A sum of squares for a multi-spin Ising model in a transverse field on an open chain of four sites

Each site has a spin ½ with Pauli matrices X, Y, Z, and a string is a product of these. Enclose the lowest eigenvalue E₀ of
  (a) H = −3Z₁Z₂Z₃ − 3Z₂Z₃Z₄ − 2X₁ − 3X₂ − 3X₃ − 2X₄
  (b) H = 2Z₁Z₂Z₃ + 2Z₂Z₃Z₄ − X₁ − 2X₂ − 2X₃ − X₄
  (c) H = Z₁Z₂Z₃ + 3Z₂Z₃Z₄ − 5X₁ − 5X₂ − 3X₃ − 5X₄

Bounds are rounded outwards (lower ones down, upper ones up). Unless stated otherwise, percentages come from the rounded numbers as printed.

(a) Giving each term its own lowest eigenvalue, E₀ ≥ −16. The aim is to write the energy as a constant plus squares A†A, whose means cannot be negative. H is unchanged by the site permutation (1 4)(2 3). Average the ground state over the group that this generates, and write ≃ between operators that then have equal means. Then H ≃ −6Z₁Z₂Z₃ − 4X₁ − 6X₂. In A†A, two strings with real coefficients leave a cross term only if they commute, and a relative factor i reverses that. Take
  A₁ = 3 − 10Z₂Z₃Z₄ + 9iY₂Z₃Z₄ + 4Z₁Z₄
    A₁†A₁ = 206 − 60Z₂Z₃Z₄ + 24Z₁Z₄ − 180X₂ − 80Z₁Z₂Z₃ ≃ 206 − 140Z₁Z₂Z₃ + 24Z₁Z₄ − 180X₂
  A₂ = 6 − 2Z₂Z₃Z₄ − 5X₄ − Z₁Z₄
    A₂² = 66 − 24Z₂Z₃Z₄ − 60X₄ − 12Z₁Z₄ + 4Z₁Z₂Z₃ ≃ 66 − 20Z₁Z₂Z₃ − 60X₁ − 12Z₁Z₄
Let W = A₁†A₁ + 2A₂², and compare it with the energy term by term:
operator | coefficient in W | in 30H
Z₁Z₂Z₃ | −140 + 2·(−20) = −180 | −180
X₁ | 2·(−60) = −120 | −120
X₂ | −180 | −180
Z₁Z₄ | 24 + 2·(−12) = 0 | 0
1 | 206 + 2·66 = 338 | 0
So 30H ≃ W − 338. As ⟨W⟩ ≥ 0, E₀ ≥ −169/15 ≥ −11.2667.

For an upper bound, start from the state with X₁ = X₂ = X₃ = X₄ = 1. With c = cos θ and s = sin θ, U = exp(iθG/2) has U†PU = cP + i·sPG if P anticommutes with G. Apply U in turn for
  G = Z₂Z₃Y₄, c₁ = 12/13, s₁ = 5/13
  G = Y₁Z₂Z₃, c₂ = 12/13, s₂ = 5/13
Only products of the fixed strings have nonzero means in the starting state, so ⟨Z₁Z₂Z₃⟩ = s₂ = 5/13, ⟨Z₂Z₃Z₄⟩ = s₁ = 5/13, ⟨X₁⟩ = c₂ = 12/13, ⟨X₂⟩ = ⟨X₃⟩ = c₁c₂ = 144/169, ⟨X₄⟩ = c₁ = 12/13. This gives ⟨H⟩ = −3·(5/13) − 3·(5/13) − 2·(12/13) − 3·(144/169) − 3·(144/169) − 2·(12/13) = −1878/169 ≤ −11.1124.

Hence −11.2667 ≤ E₀ ≤ −11.1124, a gap of 1.4% of the trial energy's depth below the spectrum's mean (at 0). Numerically (uncertified) E₀ ≈ −11.1825, so the lower bound has 55% of the slack. Of the unrounded lower bound's slack in the ground state, in shares rounded to add up, the squares in turn hold 79%, 21%.

(b) Term by term, E₀ ≥ −10. Average as before. Then H ≃ 4Z₁Z₂Z₃ − 2X₁ − 4X₂. Take
  A₁ = 6 + 3Z₂Z₃Z₄ − 5X₄ − Z₁Z₄
    A₁² = 71 + 36Z₂Z₃Z₄ − 60X₄ − 12Z₁Z₄ − 6Z₁Z₂Z₃ ≃ 71 + 30Z₁Z₂Z₃ − 60X₁ − 12Z₁Z₄
  A₂ = 1 + 5Z₂Z₃Z₄ − 4iZ₂Y₃Z₄ + 2Z₁Z₄
    A₂†A₂ = 46 + 10Z₂Z₃Z₄ + 4Z₁Z₄ − 40X₃ + 20Z₁Z₂Z₃ ≃ 46 + 30Z₁Z₂Z₃ + 4Z₁Z₄ − 40X₂
Let W = A₁² + 3A₂†A₂:
operator | in W | in 30H
Z₁Z₂Z₃ | 30 + 3·30 = 120 | 120
X₁ | −60 | −60
X₂ | 3·(−40) = −120 | −120
Z₁Z₄ | −12 + 3·4 = 0 | 0
1 | 71 + 3·46 = 209 | 0
So 30H ≃ W − 209. Thus E₀ ≥ −209/30 ≥ −6.9667.

For an upper bound, start from the state with X₁ = X₂ = X₃ = X₄ = 1. Apply U in turn for
  G = Z₂Z₃Y₄, c₁ = 12/13, s₁ = −5/13
  G = Y₁Z₂Z₃, c₂ = 12/13, s₂ = −5/13
Then ⟨Z₁Z₂Z₃⟩ = s₂ = −5/13, ⟨Z₂Z₃Z₄⟩ = s₁ = −5/13, ⟨X₁⟩ = c₂ = 12/13, ⟨X₂⟩ = ⟨X₃⟩ = c₁c₂ = 144/169, ⟨X₄⟩ = c₁ = 12/13. This gives ⟨H⟩ = 2·(−5/13) + 2·(−5/13) − 12/13 − 2·(144/169) − 2·(144/169) − 12/13 = −1148/169 ≤ −6.7928.

Hence −6.9667 ≤ E₀ ≤ −6.7928, a gap of 2.6% of the trial energy's depth below the spectrum's mean (at 0). Numerically E₀ ≈ −6.8673, so the lower bound has 57% of the slack. The squares hold 33%, 67%.

(c) Term by term, E₀ ≥ −22. Take
  A₁ = 12 + Z₁Z₂Z₃ + 3Z₂Z₃Z₄ − 5X₂ − 3X₃ − 3X₄
    A₁² = 197 + 24Z₁Z₂Z₃ + 72Z₂Z₃Z₄ − 120X₂ − 72X₃ − 72X₄ + 6Z₁Z₄ − 6Z₁Z₂Z₃X₄ + 30X₂X₃ + 30X₂X₄ + 18X₃X₄
  A₂ = 9Z₁Z₂Z₃ − Z₂Z₃Z₄ + X₄ − 9iY₁Z₂Z₃
    A₂†A₂ = 164 − 18Z₁Z₄ + 18Z₁Z₂Z₃X₄ − 162X₁
Let W = 3A₁² + A₂†A₂:
operator | in W | in 72H
Z₁Z₂Z₃ | 3·24 = 72 | 72
Z₂Z₃Z₄ | 3·72 = 216 | 216
X₁ | −162 | −360
X₂ | 3·(−120) = −360 | −360
X₃ | 3·(−72) = −216 | −216
X₄ | 3·(−72) = −216 | −360
Z₁Z₄ | 3·6 − 18 = 0 | 0
Z₁Z₂Z₃X₄ | 3·(−6) + 18 = 0 | 0
X₂X₃ | 3·30 = 90 | 0
X₂X₄ | 3·30 = 90 | 0
X₃X₄ | 3·18 = 54 | 0
1 | 3·197 + 164 = 755 | 0
So 72H = W − 755 − 198X₁ − 144X₄ − 90X₂X₃ − 90X₂X₄ − 54X₃X₄. As ⟨W⟩ ≥ 0 and no string's mean exceeds 1 in size, E₀ ≥ (−755 − 198 − 144 − 90 − 90 − 54)/72 = −1331/72 ≥ −18.4862.

For an upper bound, take these blocks side by side (unnormalized, with Z = 1 on ↑):
  |↑⟩ + |↓⟩ on site 1, with ⟨X₁⟩ = 1, ⟨Z₁⟩ = 0
  4|↑↑↑⟩ + 5|↑↑↓⟩ + 5|↑↓↑⟩ + 4|↑↓↓⟩ + 5|↓↑↑⟩ + 4|↓↑↓⟩ + 4|↓↓↑⟩ + 5|↓↓↓⟩ on sites 2, 3 and 4, with ⟨X₂⟩ = ⟨X₃⟩ = ⟨X₄⟩ = 40/41, ⟨Z₂Z₃⟩ = 0, ⟨Z₂Z₃Z₄⟩ = −9/41
A term's mean is the product of its parts' means in the blocks. This gives ⟨H⟩ = 3·(−9/41) − 5 − 5·(40/41) − 3·(40/41) − 5·(40/41) = −752/41 ≤ −18.3414.

Hence −18.4862 ≤ E₀ ≤ −18.3414, a gap of 0.79% of the trial energy's depth below the spectrum's mean (at 0). Numerically E₀ ≈ −18.3816, so the lower bound has 72% of the slack. The squares hold 27%, 8%, and the leftover terms 65%.